Is the CCSD density matrix that of any state? BNC with C–N at 1.7 Å, (10e, 10o)

The model geometry is linear, with these bond lengths in Å: B–N 1.42; C–N 1.19. From there C–N is set to 1.7 Å, the pieces moving rigidly. H is the Coulomb Hamiltonian of 10 electrons in the 10 natural orbitals of a ¹A₁ CASSCF/cc-pVDZ solution, with 4 inner orbitals (4 a₁) kept full. This finite model is defined by its integrals in double precision, and its lower bounds say nothing about the continuum.

Orbitals (C2v labels; main atomic weights):
1 (a₁): σ(C–N); C 2s 84%, N 2p 14%
2 (a₁): σ(C–N); C 2p 40%, N 2p 36%
3 (a₁): σ on B; B 2s 71%, B 2p 26%
4 (b₁), 5 (b₂): π(B–N, C–N); N 2p 65%, C 2p 25%
6 (b₁), 7 (b₂): π*(C–N); C 2p 74%, N 2p 21%
8 (a₁): σ*(C–N); C 2p 57%, N 2p 22%
9 (b₁), 10 (b₂): π*(B–N); B 2p 84%, N 2p 13%

The determinant Φ with occupations |2222200000⟩ lies at −116.6608 hartree. E is H's lowest singlet eigenvalue, in millihartree (mEh) from there, and −E will be called the correlation energy. Which positivity conditions do the CCSD moments break, and does that take the CCSD energy below E?

Energy bounds are rounded outwards (lower ones down, upper ones up), and the Hartree–Fock, MP2, CCSD and CCSD(T) energies towards E. The bounds' gaps, and the percentages that follow, come from the printed numbers.

⟨H⟩ is linear in the one- and two-electron density matrices (the moments), so its minimum under conditions that every state obeys is a lower bound, here certified in interval arithmetic. The minimizing moments are called the optimum. With annihilators a, occupations n = a†a and their total N, ⟨B†B⟩ ≥ 0 for any linear combination B of monomials aa (D), a†a† (Q) or a†a (G). For aaa (T1) or a†aa (T2), the three-electron terms cancel in ⟨B†B + BB†⟩ ≥ 0. The moments are spin-invariant, and obey the sum rules ⟨X(N − 10)⟩ = ⟨XS_z⟩ = 0 for X = 1 or a†a.

Full CI (4,984 ¹A₁ functions) gives a state Ψ with the leading weights |2222200000⟩ 0.777, |2221111000⟩ 0.032, |2220220000⟩ 0.022, |2222002000⟩ 0.022, |2202200020⟩ 0.020, |2202200002⟩ 0.020. Another singlet lies only about 98 mEh higher, so an optimum may resemble a mixture of states more than Ψ. Ψ proves E ≤ −229.63 and is numerically exact, so a lower bound's gap to that is its own slack. MP2, CCSD (iterated from the CISD amplitudes) and CCSD(T) are floating-point values for the same H, on the restricted Hartree–Fock solution that Φ relaxes to. Its HOMO–LUMO gap is 0.36 hartree. In mEh from Φ, it lies at −5.29, MP2 at −206.79, CCSD at −207.54 and CCSD(T) at −227.81.

The CCSD moments are symmetrized matrix elements between its left (Λ) and right states. They obey the sum rules and give its energy, but since the two states differ, squares need not be positive. Like the optima, they are uncertified. In this selection, n with no arrow counts both spins, and S is an orbital's spin.
rounded mean of | Ψ | CCSD | DQG+T1+T2 | DQG
n₁ | 1.968 | 1.974 | 1.965 | 1.934
n₂ | 1.933 | 1.943 | 1.927 | 1.903
n₃ | 1.870 | 1.879 | 1.853 | 1.758
n₄, n₅ | 1.867 | 1.921 | 1.852 | 1.829
n₆, n₇ | 0.147 | 0.090 | 0.163 | 0.219
n₈ | 0.071 | 0.059 | 0.077 | 0.086
n₉, n₁₀ | 0.066 | 0.062 | 0.074 | 0.112
a†₉↑a†₉↓a₃↓a₃↑ | −0.151 | −0.150 | −0.151 | −0.175
a†₆↑a†₆↓a₄↓a₄↑ | −0.150 | −0.129 | −0.152 | −0.167
a†₈↑a†₈↓a₂↓a₂↑ | −0.097 | −0.093 | −0.101 | −0.124
S₄·S₆ | −0.036 | −0.019 | −0.036 | −0.029
S₂·S₈ | −0.020 | −0.017 | −0.019 | −0.019

An eigenvalue is the least value of a condition's mean square over B with coefficients of norm 1. For the CCSD moments:
condition | eigenvalue | its operator B
D | −0.00088 | 0.70 a₇↓a₆↑ + 0.70 a₇↑a₆↓ + …
Q | −0.0010 | 0.70 a†₄↑a†₅↓ − 0.70 a†₄↓a†₅↑ + …
G | −0.0027 | 0.37 a†₄↑a₆↑ + 0.37 a†₄↓a₆↓ − 0.37 a†₅↑a₇↑ − 0.37 a†₅↓a₇↓ − 0.30 a†₂↑a₈↑ + …
T1 | above −10⁻⁵ | –
T2 | −0.0037 | 0.48 n₆↑a₄↑ − 0.31 a†₇↑a₆↑a₅↑ + 0.27 n₆↓a₄↑ − 0.22 n₄↓a₄↑ − 0.21 a†₄↓a₆↓a₆↑ + …

CCSD violates D, for example on orbitals 4, 5 [π(B–N, C–N)] and 6, 7 [π*(C–N)]. Take B₁ = a₅↑a₄↑ and B₂ = a₇↑a₆↑.
rounded mean of | Ψ | CCSD
B₁†B₁ = n₄↑n₅↑ | 0.8792 | 0.9226
B₂†B₂ = n₆↑n₇↑ | 0.0130 | 0.0015
B₁†B₂ = a†₄↑a†₅↑a₇↑a₆↑ | 0.0663 | 0.0464
In the last column the cross term's size exceeds the Cauchy–Schwarz limit √(0.9226×0.0015) = 0.0372. For B = B₁ − 15B₂, ⟨B†B⟩ = 0.9226 + 225×0.0015 − 30×0.0464 = −0.1319, against 1.8152 in Ψ.

CCSD violates Q, for example on orbitals 4, 5 [π(B–N, C–N)] and 6, 7 [π*(C–N)]. Take B₁ = a†₆↑a†₇↑ and B₂ = a†₄↑a†₅↑.
rounded mean of | Ψ | CCSD
B₁†B₁ = (1−n₆↑)(1−n₇↑) = 1 − n₆↑ − n₇↑ + n₆↑n₇↑ | 0.8663 | 0.9118
B₂†B₂ = (1−n₄↑)(1−n₅↑) = 1 − n₄↑ − n₅↑ + n₄↑n₅↑ | 0.0123 | 0.0019
B₁†B₂ = a₇↑a₆↑a†₄↑a†₅↑ = a†₄↑a†₅↑a₇↑a₆↑ | 0.0663 | 0.0464
In the last column the cross term's size exceeds the Cauchy–Schwarz limit √(0.9118×0.0019) = 0.0416. For B = B₁ − 16B₂, ⟨B†B⟩ = 0.9118 + 256×0.0019 − 32×0.0464 = −0.0866, against 1.8935 in Ψ.

CCSD violates G, for example on orbitals 4, 5 [π(B–N, C–N)] and 6, 7 [π*(C–N)]. Take B₁ = a†₆↑a₅↓ and B₂ = a†₄↑a₇↓.
rounded mean of | Ψ | CCSD
B₁†B₁ = n₅↓(1−n₆↑) = n₅↓ − n₅↓n₆↑ | 0.8794 | 0.9221
B₂†B₂ = (1−n₄↑)n₇↓ = n₇↓ − n₄↑n₇↓ | 0.0193 | 0.0066
B₁†B₂ = a†₅↓a₆↑a†₄↑a₇↓ = −a†₄↑a†₅↓a₇↓a₆↑ | −0.1015 | −0.0804
In the last column the cross term's size exceeds the Cauchy–Schwarz limit √(0.9221×0.0066) = 0.0780. For B = B₁ + 10B₂, ⟨B†B⟩ = 0.9221 + 100×0.0066 − 20×0.0804 = −0.0259, against 0.7794 in Ψ.

The lower bounds L are:
conditions | L | gap over −E | seconds
DQ | −3396.28 | 1379% | 0.8
DQG | −284.11 | 24% | 1.2
DQG+T1 | −259.40 | 13% | 2.8
DQG+T1+T2 | −235.36 | 2.5% | 20
Each comes with an identity ⟨H⟩ − L = a sum of squares, which holds for any moments that obey the sum rules. Split by condition, the certificates found give, in mEh:
certificate | moments | D | Q | G | T1 | T2 | rounding | ⟨H⟩ − L
DQ | Ψ | 1666.61 | 1500.02 | – | – | – | 0.02 | 3166.65
DQ | CCSD | 1690.73 | 1498.01 | – | – | – | 0.00 | 3188.74
DQG | Ψ | 6.80 | 9.43 | 38.24 | – | – | 0.01 | 54.48
DQG | CCSD | 6.82 | 11.14 | 58.61 | – | – | 0.00 | 76.57
DQG+T1 | Ψ | 1.60 | 1.95 | 14.96 | 11.24 | – | 0.02 | 29.77
DQG+T1 | CCSD | 1.49 | 3.18 | 35.86 | 11.33 | – | 0.00 | 51.86
DQG+T1+T2 | Ψ | 0.21 | 0.23 | 1.00 | 0.50 | 3.78 | 0.01 | 5.73
DQG+T1+T2 | CCSD | 0.33 | 0.66 | 6.46 | 0.90 | 19.48 | −0.01 | 27.82

CCSD is at least 22.09 mEh above E (about 9.6% of −E), although no state has its moments. CCSD(T) is at least 1.82 mEh above E (about 0.79% of −E). MP2 is at least 22.84 mEh above E (about 9.9% of −E).